Frustrated O(4) quantum rotors on the triangular lattice

Each site of the infinite triangular lattice has a unit vector n with 4 components, whose squared angular momentum L² has levels l(l + 2). A site has 6 neighbours.
H = ½ Σ L_i² + 3 Σ_⟨ij⟩ n_i·n_j.
Bound the ground-state energy per site, e.

Bounds are rounded outwards (lower ones down, upper ones up). Gaps come from the printed bounds.

Write the coupling as −9n·γn, where the matrix γ has −1/6 on bonds. Since (Σ n)² ≥ 0 on each triangle, −1 ≤ γ ≤ 1/2, and dropping L² gives e ≥ −9/2. Next give each bond the share |γ_ij| of its ends' kinetic energy. Its ground state is rotation invariant, and there it is |γ_ij| times the pendulum L² − 18 cos θ, with cos θ = −n_i·n_j, which is tridiagonal on the zonal harmonics C_l, since cos θ C_l = ((l + 2)C_(l+1) + l C_(l−1))/(2l + 2). Its off-diagonal entries are negative, so putting any positive numbers in place of the C_l bounds it by the least ratio of a row's value to its C_l. Successive ratios C_l/C_(l−1) = 0.574, 0.406, 0.296, 0.222, 0.172, 0.161, 1, 1, … give at least −10.34. The shares add up to ½ per site, so e ≥ −5.170.

Completing a square gives L_i² ≥ div F_i − F_i² for any tangent field F_i. For a matrix B = b(γ), let F_i be the part of (Bn)_i tangent to the sphere, and s = n_i·(Bn)_i. Then L_i² ≥ 3(B_ii − s) + s² − (Bn)_i², and s² − 3s ≥ −9/4. What is left of H is a quadratic form in unit vectors, which its extreme eigenvalue bounds, so
e ≥ (3/2) tr b − 9/8 − ½ max(b² + 18γ),
with the trace taken per site and the maximum over −1 ≤ γ ≤ 1/2. Closed walks give tr γ² = 6/6² = 1/6, tr γ³ = −12/6³ = −1/18, tr γ⁴ = 90/6⁴, tr γ⁵ = −360/6⁵ and tr γ⁶ = 2040/6⁶, while tr γ = 0.
b = 2.5 − 2.81γ has tr b = 2.5 and b² + 18γ = 6.25 + 3.95γ + 7.8961γ² ≤ 10.2, so e ≥ −2.475.
b = 2.98 − 3.51γ − 1.82γ² has tr b ≈ 2.67667 and b² + 18γ = 8.8804 − 2.9196γ + 1.4729γ² + 12.7764γ³ + 3.3124γ⁴ ≤ 9.593, so e ≥ −1.907.
b = 3.06 − 3.12γ − 2.62γ² − 1.67γ³ has tr b ≈ 2.71611 and b² + 18γ = 9.3636 − 1.0944γ − 6.3γ² + 6.1284γ³ + 17.2852γ⁴ + 8.7508γ⁵ + 2.7889γ⁶ ≤ 9.409, so e ≥ −1.756.
The spherical model's b = √(9 − 18γ) has tr b ≥ 2.7265 by Gauss quadrature, so e ≥ −1.536.

From above, independent rotors with |ψ|² = exp(κ cos θ), about axes that sum to zero on each triangle, have ⟨cos θ⟩ = m(κ) = I₂(κ)/I₁(κ) and energy (3/8)κm − (9/2)m². At κ = 4.7, m = 0.7032 and e ≤ −0.985. Let |ψ|² be the distribution of the directions of Gaussian vectors, each component with covariance R = (9 + 0.12 − 18γ)^(−1/2). Their correlation ρ ≤ −0.18399 across bonds gives ⟨n_i·n_j⟩ = (9π/32)ρ ₂F₁(½, ½; 3; ρ²) ≤ −0.16303. The kinetic energy is ⅛ of the Fisher information under rotations, which forgetting the lengths can't raise. So it is at most (3/2)(R_ii (R⁻¹)_ii − 1) ≤ 0.46995, and e ≤ 0.46995 − 9 × 0.16303 ≤ −0.997.

The table collects the lower bounds, by the degree of b. Gaps to −0.997 are relative to the best trial state's |e|, 0.997.
method | e ≥ | gap | seconds
single bonds | −5.170 | 419% | –
degree 1 | −2.475 | 148% | 0.008
degree 2 | −1.907 | 91% | 0.01
degree 3 | −1.756 | 76% | 0.01
degree 5 | −1.617 | 62% | 0.03
degree 8 | −1.563 | 57% | 0.1
square root | −1.536 | 54% | 0.09
So −1.536 ≤ e ≤ −0.997. Second-order perturbation theory gives −(3 × 9)/12 ≈ −2.250, below the proved floor.

With the coupling scaled, and the better lower bound's gap relative to the size of the upper bound:
factor | e ≥ (bonds) | e ≥ (square root) | e ≤ | state | gap
1/8 | −0.1958 | −0.0405 | −0.0248 | Gaussian | 63%
1/4 | −0.671 | −0.144 | −0.091 | Gaussian | 58%
1/2 | −1.987 | −0.482 | −0.316 | Gaussian | 53%
2 | −12.30 | −4.35 | −3.60 | product | 21%
4 | −27.69 | −10.95 | −9.95 | product | 10%
16 | −126.72 | −56.77 | −54.94 | product | 3.3%